Relaxation rate of a birth–death process with stimulated and spontaneous emission

A count n = 0, 1, 2, … rises by one at rate b(n) = 6n²/(n² + 36) + 2(n + 1) (cooperative self-activation + stimulated and spontaneous emission) and falls by one at rate d(n) = 3n + 0.5n(n − 1) (decay + pairwise competition). Bound the generator's gap Δ, with no cut-off on n.

Bounds are rounded outwards (lower ones down, upper ones up). Percentages come from the printed bounds.

For any observable f, the differences f(n+1) − f(n) decay under a tridiagonal matrix whose row n is −d(n), a(n) = b(n) + d(n+1), −b(n+1). Constants drop out, so its lowest level is Δ. A positive trial vector with successive ratios v(n) gives Chen's Barta-type bound Δ ≥ inf κ(n), κ = a(n) − d(n)/v(n−1) − b(n+1)v(n).
With v = 1, κ = (n⁵ + 3n⁴ + 75n³ + 145n² + 972n + 1116)/[(n² + 36)(n² + 2n + 37)], and runs 31/37, 1.56, 2.4, 218/65, 4.39, 333/61, …. Its least value is at n = 0, so Δ ≥ 31/37.

From π(n+1)/π(n) = b(n)/d(n+1), the equilibrium π runs 0.40, 0.27, 0.16, 0.088, 0.045, 0.021, 0.0093, 0.0038, …, with median 1. Hardy's inequality gives Δ ≥ 1/(4B), where B is the largest product of a tail's probability and the resistance Σ1/(πb) between it and the median. From the unrounded π, the largest on each side are 1/b(0) = 1/2 for n = 0 and 0.169 × 1.84 for n ≥ 3. So Δ ≥ 1/(4 × 0.5) ≥ 0.500.

To force κ ≥ x, take p(n) = b(n+1)v(n) from the pivots p(n) = a(n) − x − b(n)d(n)/p(n−1):
n | b | d | a | p at x = 2.07, rounded down | at 2.09, up
0 | 2 | 0 | 5 | 2.93 | 2.91
1 | 154/37 | 3 | 413/37 | 4.83 | 4.79
2 | 6.6 | 7 | 18.6 | 6.96 | 6.87
3 | 9.2 | 12 | 27.2 | 9.26 | 9.05
4 | 154/13 | 18 | 479/13 | 11.7 | 11.2
5 | 882/61 | 25 | 2895/61 | 14.4 | 13.1
6 | 17 | 33 | 59 | 17.9 | 14.1
7 | 1654/85 | 42 | 6074/85 | 23.7 | 11.5
8 | 21.84 | 52 | 84.84 | – | −16
As p(7) ≥ b(8), continue with v = 1. Then κ(8 + j) − 2.07 ≥ (100j⁵ + 4093j⁴ + 74062j³ + 717165j² + 3671496j + 7740900)/[100(j² + 16j + 100)(j² + 18j + 117)] ≥ 0, so Δ ≥ 2.07. The pivot −16 shows that a finite block has a level at or below 2.09, so Δ ≤ 2.09.

The same two tests, with x optimized:
pivots kept | tail v | Δ ≥ | Δ ≤ | width over the best upper bound | seconds
2 | 1 | 1.24 | 3.40 | 104% | 0.2
4 | 1 | 1.83 | 2.41 | 28% | 0.2
6 | 1 | 2.042 | 2.151 | 5.2% | 0.2
8 | 1 | 2.0764 | 2.092 | 0.75% | 0.2
10 | 1 | 2.08008 | 2.0816 | 0.073% | 0.2
12 | 1 | 2.08037 | 2.08050 | 0.0062% | 0.2
14 | 1 | 2.08039 | 2.08041 | <0.001% | 0.2

So 2.08039 ≤ Δ ≤ 2.08041, a width of under 0.001% of the upper bound. Hardy reaches 24% of that bound, and v = 1 reaches 40%. The test function n has ⟨b⟩/Var n ≈ 4.90/2.09, about 1.13 times that bound (uncertified).